Lowest level of a polyomino of 15 squares with hard, attractive and free walls

· A B · · ·
C D E F · ·
· G H I J K
· L · M · ·
N O · · · ·

In the union of these 15 unit squares, a particle has the energy ∫|∇ψ|² + ∮αψ², so that ∂ψ/∂n + αψ = 0 on the boundary. Here α = 0 (free, or Neumann) along the top of AB and the bottom of M; α = −1 along the bottom of NO, the top of C and the right of M; and α = ∞ (hard, ψ = 0) on every other wall. Bound the lowest eigenvalue λ, in the continuum, and decide its sign. Where is the coarse lower bound's slack?

Bounds are rounded outwards (lower ones down, upper ones up). Gaps come from the printed numbers.

Along a straight run of squares, the energy per unit probability is at least the lowest level of an interval with the same length and end coefficients.

direction | runs | length | α at the ends | level ≥
along x | AB, NO | 2 | ∞, ∞ | 2.467
along x | CDEF | 4 | ∞, ∞ | 0.616
along x | GHIJK | 5 | ∞, ∞ | 0.394
along x | L | 1 | ∞, ∞ | 9.869
along x | M | 1 | −1, ∞ | 0
along y | ADGLO | 5 | −1, 0 | −1.001
along y | BEH, FIM | 3 | 0, ∞ | 0.274
along y | C, N | 1 | −1, ∞ | 0
along y | J, K | 1 | ∞, ∞ | 9.869

No square's two runs are cheaper than G's, so slicing gives λ ≥ −0.607.

From above, try a piecewise bilinear ψ with these corner values:

 ·  0 17  0  ·  ·  ·
 0  0 18  0  0  ·  ·
 0  0 14 12  0  0  0
 ·  0  0  0  0  0  0
 0  0  0  0  0  ·  ·
 0  0  0  ·  ·  ·  ·

Summed over A to O, ∫|∇ψ|² = (1840 + 1840 + 0 + 1576 + 952 + 576 + 784 + 1024 + 576 + 0 + 0 + 0 + 0 + 0 + 0)/6 = 1528 and ∫ψ² = (3676 + 3676 + 0 + 3088 + 4768 + 576 + 784 + 2032 + 576 + 0 + 0 + 0 + 0 + 0 + 0)/36 = 1598/3. The integral of ψ² is 0 where α = −1. So λ ≤ 2292/799 ≤ 2.869.

Hersch's method gives each shared edge its own number p, and adds p∫ψ² over that edge to the energy on one side and −p∫ψ² on the other, which changes nothing in total. Each square then separates into intervals with these Robin coefficients at their ends (α at walls), and λ is at least the lowest square's level. The table gives each interval's two coefficients and its ground state, with rounded constants and coordinates measured within the square, and adds up the exact levels, each rounded down.

square | x ends: ground state | y ends: ground state | level ≥
A | (∞, −0.1): sin(1.50x) | (−0.9, 0): cosh(1.12(1−y)) | 2.263 − 1.247 = 1.016
B | (0.1, ∞): sin(1.63(1−x)) | (−1.1, 0): cosh(1.28(1−y)) | 2.663 − 1.647 = 1.016
C | (∞, −0.6): sin(1.05x) | (∞, −1): y | 1.108
D | (0.6, −0.7): cosh(0.733x + 1.2) | (0.9, 0.9): cos(1.25y − 0.62) | −0.538 + 1.559 = 1.021
E | (0.7, 0.5): cos(1.04x − 0.59) | (−0.6, 1.1): sinh(0.371(1−y) + 0.35) | 1.082 − 0.138 = 0.944
F | (−0.5, ∞): sin(1.17(1−x)) | (−1.1, ∞): sinh(0.553(1−y)) | 1.358 − 0.307 = 1.051
G | (∞, −0.5): sin(1.17x) | (2.9, −0.9): sinh(0.608y + 0.21) | 1.358 − 0.370 = 0.988
H | (0.5, −1.5): cosh(1.57x + 0.33) | (∞, 0.6): sin(1.88y) | −2.462 + 3.533 = 1.071
I | (1.5, 2.9): sin(1.74(1−x) + 0.54) | (−1.4, 1.1): cosh(1.42(1−y) + 1.0) | 3.031 − 2.020 = 1.011
J | (−2.9, 3): sinh(2.90(1−x) + 2.0) | (∞, ∞): sin(πy) | −8.409 + 9.869 = 1.460
K | (−3, ∞): sinh(2.98(1−x)) | (∞, ∞): sin(πy) | −8.909 + 9.869 = 0.960
L | (∞, ∞): sin(πx) | (1.1, −2.9): cosh(2.91y + 0.40) | 9.869 − 8.456 = 1.413
M | (∞, −1): x | (0, 1.4): cos(0.967y) | 0.934
N | (∞, −0.6): sin(1.05x) | (−1, ∞): (1−y) | 1.108
O | (0.6, ∞): sin(1.88(1−x)) | (−1, −1.1): cosh(1.59y − 0.74) | 3.533 − 2.530 = 1.003

Hence λ ≥ 0.934, set by M. Subdividing tightens this. Each row below uses the optimal p on its grid for the lower bound, and Rayleigh–Ritz with piecewise biquadratic functions for the upper one. The best trial state's kinetic energy is 4.15. Graded parts grow as 1:3:5:… from both ends.

parts per side | numbers p | functions | lower | upper | gap/kinetic energy | time
1 | 17 | 45 | 0.953 | 1.870 | 22% | 5 ms
2 equal | 94 | 213 | 1.145 | 1.734 | 14% | 20 ms
4 graded | 428 | 909 | 1.341 | 1.608 | 6.4% | 30 ms
8 graded | 1816 | 3741 | 1.444 | 1.559 | 2.8% | 0.1 s
16 graded | 7472 | 15165 | 1.491 | 1.541 | 1.2% | 0.8 s

The attraction is too weak to pull λ below zero, which the printed certificate is the first to prove.

With undivided squares, the best p makes all 15 levels equal, and their Lagrange multipliers act as probabilities. On the best trial state the 15 inequalities have a total slack of 1.541 − 0.953 ≈ 0.59. The shares, uncertified, are:

square | multiplier | trial probability | slack
M | 80.4% | 91.2% | 63.6%
I | 11.4% | 5.7% | 25.6%
H | 2.7% | 0.8% | 1.6%
E | 2.2% | 0.8% | 0.6%
F | 0.8% | 0.4% | 0.5%
J | 0.6% | 0.3% | 7.6%
D | 0.8% | 0.3% | 0.2%
the other eight together | 1.1% | 0.5% | 0.3%